An infinite buckled honeycomb sheet of MgSe, with a cell of 7.7 bohr and model ions

The sheet has two axes of 7.7 bohr at 120°, and each cell holds Mg at (1/3, 2/3, 0.7) and Se at (2/3, 1/3, −0.7), given as two fractions of those axes and a height z in bohr. The atoms are clamped model ions, with Z = 2, r_c = 1.3 for Mg, and Z = 6, r_c = 0.85 for Se. They repel as point charges, and attract an electron by −Z[erf(2r/r_c + 2) + erf(2r/r_c − 2)]/2r. Electrons, N = 8 per cell, move in all of three-dimensional space with kinetic energy p²/2 and repulsion 1/r (atomic units). Bound the ground-state energy per cell, e, in the limit of large periodic supercells. Then do the same for a second geometry (checkerboard sheet), with N = 8. That sheet has two perpendicular axes of 6.8 bohr, and each cell holds Mg at (0, 0, 0) and Se at (1/2, 1/2, 0), given as two fractions of those axes and a height z in bohr.

Bounds are rounded outwards (lower ones down, upper ones up). Gaps, percentages and bounds on energy differences come from the printed numbers.

From below. Replace the repulsion by erf(r/s)/r with s = 1.6, which is smaller and has a positive Fourier transform. Its energy then lies above its tangent at any reference charge (Onsager). Neutralize each ion by Gaussian clouds ∝ exp(−r²/w²), with the charges Mg 2 (w = 2.9); Se 6 (w = 1.6). The electrons become independent, and a cloud of charge q adds q erf(r/√(w² + s²))/r to its ion's potential, which makes it short-ranged:

r | 0.5 | 1 | 2 | 3 | 4
Mg | 0.51 | 0.15 | −0.33 | −0.13 | −0.044
Se | 1.5 | −1.3 | −0.63 | −0.12 | −0.019

The constants per cell are −N/(s√π) = −2.821 for the electrons' self-energy, −7.842 for the clouds', and 0.589 from the leftover repulsions Σqq′ erfc(d/√(w² + w′² + s²))/d between sites at distance d. They come from these pairs, at unrounded d:

pair | d | number per cell | energy
Mg–Se | 4.661 | 3 | 0.565
Mg–Mg | 7.700 | 3 | 0.021
Se–Se | 7.700 | 3 | 0.001
Mg–Se | 9.001 | 3 | 0.002
others | – | – | 5×10⁻⁵

Neumann walls can only lower the levels, so cut space at a centred slab of thickness 11. Outside it the potential exceeds −0.018, so nothing there lies below the Fermi level, −0.137. Each screened ion's potential is negative from the walls on, so adding its mirror images lowers the potential inside and makes it periodic. Those bands are certified with 1706 cosine and plane waves, where a Schur complement for the others costs 0.0034, and on 100 k-points, where concavity in k costs 0.012. With both allowances they sum to at least −2.213, and the occupied ones, with all but the farthest waves' part of that complement, are:

band | near k = 0 | sampled range | electrons | energy
1 | −0.588 | −0.588 to −0.575 | 2 | −1.158
2 | −0.172 | −0.232 to −0.170 | 2 | −0.419
3 | −0.139 | −0.196 to −0.139 | 2 | −0.333
4 | −0.139 | −0.155 to −0.137 | 2 | −0.290
The energies total −2.200. Concavity, the farthest waves and rounding take off another 0.013.

From above. Take Bloch orbitals that vanish on the walls (1585 waves, periodic parts frozen around each of 25 k-points). Confining the electric field to the slab can only raise its energy (Thomson), which bounds the electrostatics by an Ewald sum over mirror images, whose cores only repel. The freezing damps exchange at separation r by no more than a factor 1 − (r/18)², and what lies beyond is negative and dropped.

trial state | kinetic | ions and Hartree ≤ | exchange ≤ | e ≤ | time
unpolarized | 3.495 | −11.305 | −2.236 | −10.04 | 11 s

The lower bound depends on the clouds as follows, each with its own s. The sums list the three constants in the order above, and gaps are relative to the trial state's exchange energy.

clouds | s | constants + bands | e ≥ | gap to −10.04, over 2.236 | time
points (w = 0) | 2.3 | −1.962 − 9.812 + 0.032 − 1.769 | −13.52 | 156% | 23 s
Mg 2 (w = 2.9); Se 6 (w = 1.6) | 1.6 | −2.821 − 7.842 + 0.589 − 2.213 | −12.29 | 101% | 21 s

At fixed clouds, s trades two losses, measured here in the best trial state: the dropped repulsion erfc(r/s)/r, mirror images included, and the energy of the density's fluctuations about its mean.

s | dropped repulsion | fluctuations | constants + bands | e ≥
0.72 | 0.195 | 4.20 | −6.269 − 9.096 + 0.415 − 0.443 | −15.40
1.1 | 0.455 | 2.21 | −4.103 − 8.604 + 0.473 − 0.834 | −13.07
1.6 | 0.946 | 1.16 | −2.821 − 7.842 + 0.589 − 2.213 | −12.29
2 | 1.43 | 0.761 | −2.257 − 7.220 + 0.718 − 3.764 | −12.53
2.4 | 1.97 | 0.531 | −1.881 − 6.633 + 0.882 − 5.415 | −13.05

The walls can also be moved in. The spreads are the electrons' uncertified rms z.

slab | potential outside ≥ | e ≥ (Neumann) | spread | e ≤ (Dirichlet) | spread
7 | −0.21 | −12.59 | some at the floor | −9.77 | 1.31
9 | −0.059 | −12.32 | 1.54 | −10.00 | 1.45
11 | −0.018 | −12.29 | 1.52 | −10.04 | 1.52

So −12.29 ≤ e ≤ −10.04, a gap of 0.281 per electron. Per cell it is 101% of the trial exchange energy and 22% of the upper bound's size. Narrowing the slab to 7 costs 0.30 below and 0.27 above, and there the proved floor outside, which is not sharp, limits the Fermi level. At s = 1.6 the two losses make up 42.0% and 51.6% of the gap, and the band sum's allowances 0.7%, which leaves 5.7% for the rest.

The second sheet. With s = 1.6 and the clouds Mg 2 (w = 2.9); Se 6 (w = 1.7), the pair terms include 0.677 from 4 Mg–Se at 4.808, 0.034 from 2 Mg–Mg at 6.800, 0.009 from 2 Se–Se at 6.800 and 0.002 from 2 Mg–Mg at 9.617. In a slab of 10, the floor outside is −0.017 and the bands fill to −0.164:

band | parity | near k = 0 | sampled range | electrons | energy
1 | even in z | −0.660 | −0.660 to −0.629 | 2 | −1.290
2 | even in z | −0.199 | −0.309 to −0.199 | 2 | −0.547
3 | even in z | −0.196 | −0.281 to −0.179 | 2 | −0.435
4 | odd in z | −0.214 | −0.214 to −0.164 | 2 | −0.378
The energies total −2.650. Concavity, the farthest waves and rounding take off another 0.022.

trial state | kinetic | ions and Hartree ≤ | exchange ≤ | e ≤ | time
unpolarized | 3.596 | −11.352 | −2.275 | −10.03 | 8 s

clouds | s | constants + bands | e ≥ | gap to −10.03, over 2.275 | time
points (w = 0) | 2.3 | −1.962 − 9.812 + 0.031 − 1.804 | −13.55 | 155% | 2 s
Mg 2 (w = 2.9); Se 6 (w = 1.7) | 1.6 | −2.821 − 7.546 + 0.722 − 2.672 | −12.32 | 101% | 2 s

s | dropped repulsion | fluctuations | constants + bands | e ≥
0.72 | 0.202 | 4.17 | −6.269 − 8.635 + 0.505 − 0.629 | −15.03
1.1 | 0.476 | 2.18 | −4.103 − 8.214 + 0.576 − 1.143 | −12.89
1.6 | 0.998 | 1.14 | −2.821 − 7.546 + 0.722 − 2.672 | −12.32
2 | 1.52 | 0.746 | −2.257 − 6.989 + 0.887 − 4.237 | −12.60
2.4 | 2.11 | 0.520 | −1.881 − 6.454 + 1.101 − 5.913 | −13.15

slab | potential outside ≥ | e ≥ (Neumann) | spread | e ≤ (Dirichlet) | spread
6 | −0.29 | −12.76 | some at the floor | −9.59 | 1.12
8 | −0.070 | −12.37 | 1.36 | −9.96 | 1.29
10 | −0.017 | −12.32 | 1.33 | −10.03 | 1.37

So −12.32 ≤ e ≤ −10.03, a gap of 0.286 per electron. Per formula unit, the second energy minus the first lies between −2.28 and 2.26, though the upper bounds alone differ by 0.01.